Spin conditions in density-matrix bounds: sulfur dioxide (SO₂) with S–O at 2.9 Å, (6e, 6o)

The model geometry is C2v, with these bond lengths in Å: each S–O 1.45. Angle: O1–S–O2 119°. From there S–O1 and S–O2 are set to 2.9 Å, the pieces moving rigidly. H is the Coulomb Hamiltonian of 6 electrons in the 6 natural orbitals of a CASSCF/cc-pVDZ solution, averaged equally over ³B₂ and ¹A₁, with 13 inner orbitals (7 a₁, 2 b₁, 4 b₂) kept full. This finite model is defined by its integrals in double precision, and its lower bounds say nothing about the continuum.

Orbitals (C2v labels; main atomic weights):
1 (b₂): σ(S–O); O 2p 52%, S 3p 48%
2 (a₁): σ(S–O); O 2p 51%, S 3p 48%
3 (a₂), 4 (b₁): nonbonding π; O 2p 100%
5 (a₁), 6 (b₂): σ*(S–O); S 3p 52%, O 2p 48%

The determinant Φ with occupations |221100⟩ and unpaired spins up lies at −546.6933 hartree. E is H's lowest triplet eigenvalue, in millihartree (mEh) from there, and −E will be called the correlation energy. How much does each way of imposing the spin tighten the lower bound, and can the bounds order the triplet and the singlet of this H?

Energy bounds are rounded outwards (lower ones down, upper ones up). The gaps and percentages that follow come from the printed numbers.

⟨H⟩ is linear in the one- and two-electron density matrices (the moments), so its minimum under conditions that every state obeys is a lower bound, here certified in interval arithmetic. The minimizing moments are called the optimum. With annihilators a, occupations n = a†a and their total N, ⟨B†B⟩ ≥ 0 for any linear combination B of monomials aa (D), a†a† (Q) or a†a (G). For aaa (T1) or a†aa (T2), the three-electron terms cancel in ⟨B†B + BB†⟩ ≥ 0. T2′ is ⟨B†B + CC†⟩ ≥ 0, where C is of type a†aa and B adds single annihilators to it.

Full CI (51 ³B₂ functions) gives a state Ψ with the leading weights |221100⟩ 0.216, |111111⟩ 0.163, |211110⟩ 0.131, |201120⟩ 0.110, |121101⟩ 0.105, |021102⟩ 0.081 and occupations 1.255, 1.164, 1.000, 1.000, 0.836, 0.745. With such a weight, Φ may lie well above the Hartree–Fock determinant, which would make relative gaps look smaller. Ψ proves E ≤ −376.886 and is numerically exact, so a lower bound's gap to that is its own slack. The lowest singlet (¹A₁, led by |222000⟩ 0.106, |220200⟩ 0.105) is at most −375.042, the lowest quintet (⁵B₂, led by |211110⟩ 0.304, |121101⟩ 0.219) is at most −371.8 and the lowest septet (⁷B₂, led by |111111⟩ 1.00) is at most −364.3.

With only ⟨X(N − 6)⟩ = 0, for X = 1 or a†a, every spin is admitted. ⟨X(S_z − 1)⟩ = 0 admits every S ≥ 1. ⟨S²⟩ = 2 on spin-averaged moments admits mixtures, such as 2/3 singlet and 1/3 quintet (2/3×0 + 1/3×6 = 2). Those trial states give 2/3×(−375.042) + 1/3×(−371.8) ≈ −374.0, which is above E, so this mixture does no harm. One can also fix ⟨S²⟩ together with any S_z of the triplet. In the top component, S_z = 1, which is Ψ's and has 4 ↑ and 2 ↓ electrons, ⟨S₋S₊⟩ = 2 − 1×2 = 0, so ⟨XS₊⟩ = 0 as well.

Lower bounds on E, with gaps over the correlation energy:
imposed | moments | DQG | DQG+T1 | DQG+T1+T2′ | seconds | ⟨S²⟩ at DQG
no spin | 117 | −382.53 (1.5%) | −378.714 (0.49%) | −377.068 (0.048%) | 0.05/0.09/0.3 | 1.76
S², averaged | 117 | −382.53 (1.5%) | −377.630 (0.20%) | −377.067 (0.048%) | 0.05/0.08/0.3 | 2.00
S_z = 1 alone | 274 | −379.10 (0.59%) | −377.298 (0.11%) | −376.970 (0.022%) | 0.1/0.2/1.1 | 2.22
S², S_z = 0 | 274 | −382.50 (1.5%) | −377.583 (0.18%) | −377.027 (0.037%) | 0.1/0.2/1.1 | 2.00
S², S_z = 1, S₊ | 274 | −379.06 (0.58%) | −377.237 (0.093%) | −376.961 (0.020%) | 0.1/0.2/1.1 | 2.00

The top component closes 61% of the averaged DQG gap.

With S_z = 1 alone, the DQG optimum breaks ⟨XS₊⟩ = 0 for X = a†₅↓a₅↑.
term of XS₊ | Ψ | that optimum
a†₁↑a†₅↓a₅↑a₁↓ | −0.041 | −0.026
a†₂↑a†₅↓a₅↑a₂↓ | 0.081 | 0.083
a†₃↑a†₅↓a₅↑a₃↓ | −0.054 | 0.005
a†₄↑a†₅↓a₅↑a₄↓ | −0.054 | 0.016
n₅↓ − n₅↑n₅↓ | 0.123 | 0.136
a†₅↓a†₆↑a₆↓a₅↑ | −0.055 | −0.059
sum | 0.000 | 0.155

Even in the top component, the DQG optimum violates T1, for example on orbitals 1, 2 [σ(S–O)] and 6 [σ*(S–O)]. Take B₁ = a₆↓a₂↓a₂↑ and B₂ = a₆↓a₁↓a₁↑ (braces are anticommutators).
rounded mean of | Ψ | DQG
{B₁†, B₁} = n₂↑n₂↓n₆↓ + (1−n₂↑)(1−n₂↓)(1−n₆↓) = 1 − n₂↑ − n₂↓ − n₆↓ + n₂↑n₂↓ + n₂↑n₆↓ + n₂↓n₆↓ | 0.267 | 0.174
{B₂†, B₂} = n₁↑n₁↓n₆↓ + (1−n₁↑)(1−n₁↓)(1−n₆↓) | 0.003 | 0.007
{B₁†, B₂} = [n₆↓ + (1−n₆↓)]a†₂↑a†₂↓a₁↓a₁↑ = a†₂↑a†₂↓a₁↓a₁↑ | 0.020 | 0.064
In the last column the cross term's size exceeds the Cauchy–Schwarz limit √(0.174×0.007) = 0.035. For B = B₁ − 2B₂, ⟨B†B + BB†⟩ = 0.174 + 4×0.007 − 4×0.064 = −0.054, against 0.199 in Ψ. Alone, this 2×2 block gives E ≥ −379.04, closing 0.9% of the gap.

There too, the DQG optimum violates T2, for example on orbitals 1, 2 [σ(S–O)] and 6 [σ*(S–O)]. Take B₁ = a†₂↑a₆↓a₆↑, B₂ = a†₂↑a₁↓a₁↑ and B₃ = a†₂↑a₆↑a₁↓.
rounded mean of | Ψ | DQG
{B₁†, B₁} = (1−n₂↑)n₆↑n₆↓ + n₂↑(1−n₆↑)(1−n₆↓) = n₂↑ − n₂↑n₆↑ − n₂↑n₆↓ + n₆↑n₆↓ | 0.396 | 0.519
{B₂†, B₂} = n₁↑n₁↓(1−n₂↑) + (1−n₁↑)(1−n₁↓)n₂↑ | 0.272 | 0.212
{B₃†, B₃} = n₁↓(1−n₂↑)n₆↑ + (1−n₁↓)n₂↑(1−n₆↑) | 0.072 | 0.036
{B₁†, B₂} = [(1−n₂↑) + n₂↑]a†₆↑a†₆↓a₁↓a₁↑ = a†₆↑a†₆↓a₁↓a₁↑ | −0.304 | −0.322
{B₁†, B₃} = −[(1−n₂↑)n₆↑ − n₂↑(1−n₆↑)]a†₆↓a₁↓ = (n₂↑ − n₆↑)a†₆↓a₁↓ | −0.061 | −0.071
{B₂†, B₃} = −[n₁↓(1−n₂↑) − (1−n₁↓)n₂↑]a†₁↑a₆↑ = −(n₁↓ − n₂↑)a†₁↑a₆↑ | 0.005 | 0.012
For B = 2B₁ + 3B₂ + 3B₃, the last column gives ⟨B†B + BB†⟩ = 4×0.519 + 9×0.212 + 9×0.036 − 12×0.322 − 12×0.071 + 18×0.012 = −0.192, against 0.390 in Ψ. Alone, this 3×3 block gives E ≥ −379.03, closing 1.4% of the gap.

With averaged moments, the DQG optimum violates T1, for example on orbitals 1 [σ(S–O)] and 5, 6 [σ*(S–O)]. Take B₁ = a₅↓a₅↑a₁↑ and B₂ = a₆↓a₆↑a₁↑.
rounded mean of | averaged Ψ | DQG
{B₁†, B₁} = n₁↑n₅↑n₅↓ + (1−n₁↑)(1−n₅↑)(1−n₅↓) = 1 − n₁↑ − n₅↑ − n₅↓ + n₁↑n₅↑ + n₁↑n₅↓ + n₅↑n₅↓ | 0.277 | 0.196
{B₂†, B₂} = n₁↑n₆↑n₆↓ + (1−n₁↑)(1−n₆↑)(1−n₆↓) | 0.003 | 0.002
{B₁†, B₂} = [n₁↑ + (1−n₁↑)]a†₅↑a†₅↓a₆↓a₆↑ = a†₅↑a†₅↓a₆↓a₆↑ | 0.020 | 0.106
In the last column the cross term's size exceeds the Cauchy–Schwarz limit √(0.196×0.002) = 0.020. For B = B₁ − 2B₂, ⟨B†B + BB†⟩ = 0.196 + 4×0.002 − 4×0.106 = −0.220, against 0.209 in the averaged Ψ.

The singlet is bounded with averaged moments and ⟨S²⟩ = 0. With the top component's bounds and the two trial energies, that encloses its height above the triplet.
conditions | singlet ≥ | at least | at most
DQG | −381.95 | −381.95 − (−376.886) = −5.064 | −375.042 − (−379.06) = 4.018
DQG+T1 | −375.252 | −375.252 − (−376.886) = 1.634 | −375.042 − (−377.237) = 2.195
DQG+T1+T2′ | −375.119 | −375.119 − (−376.886) = 1.767 | −375.042 − (−376.961) = 1.919
DQG+T1 proves that the triplet is the lower of the two in these orbitals, and the last rung pins the splitting to a width of 0.152, or 8.2% of the trial energies' difference.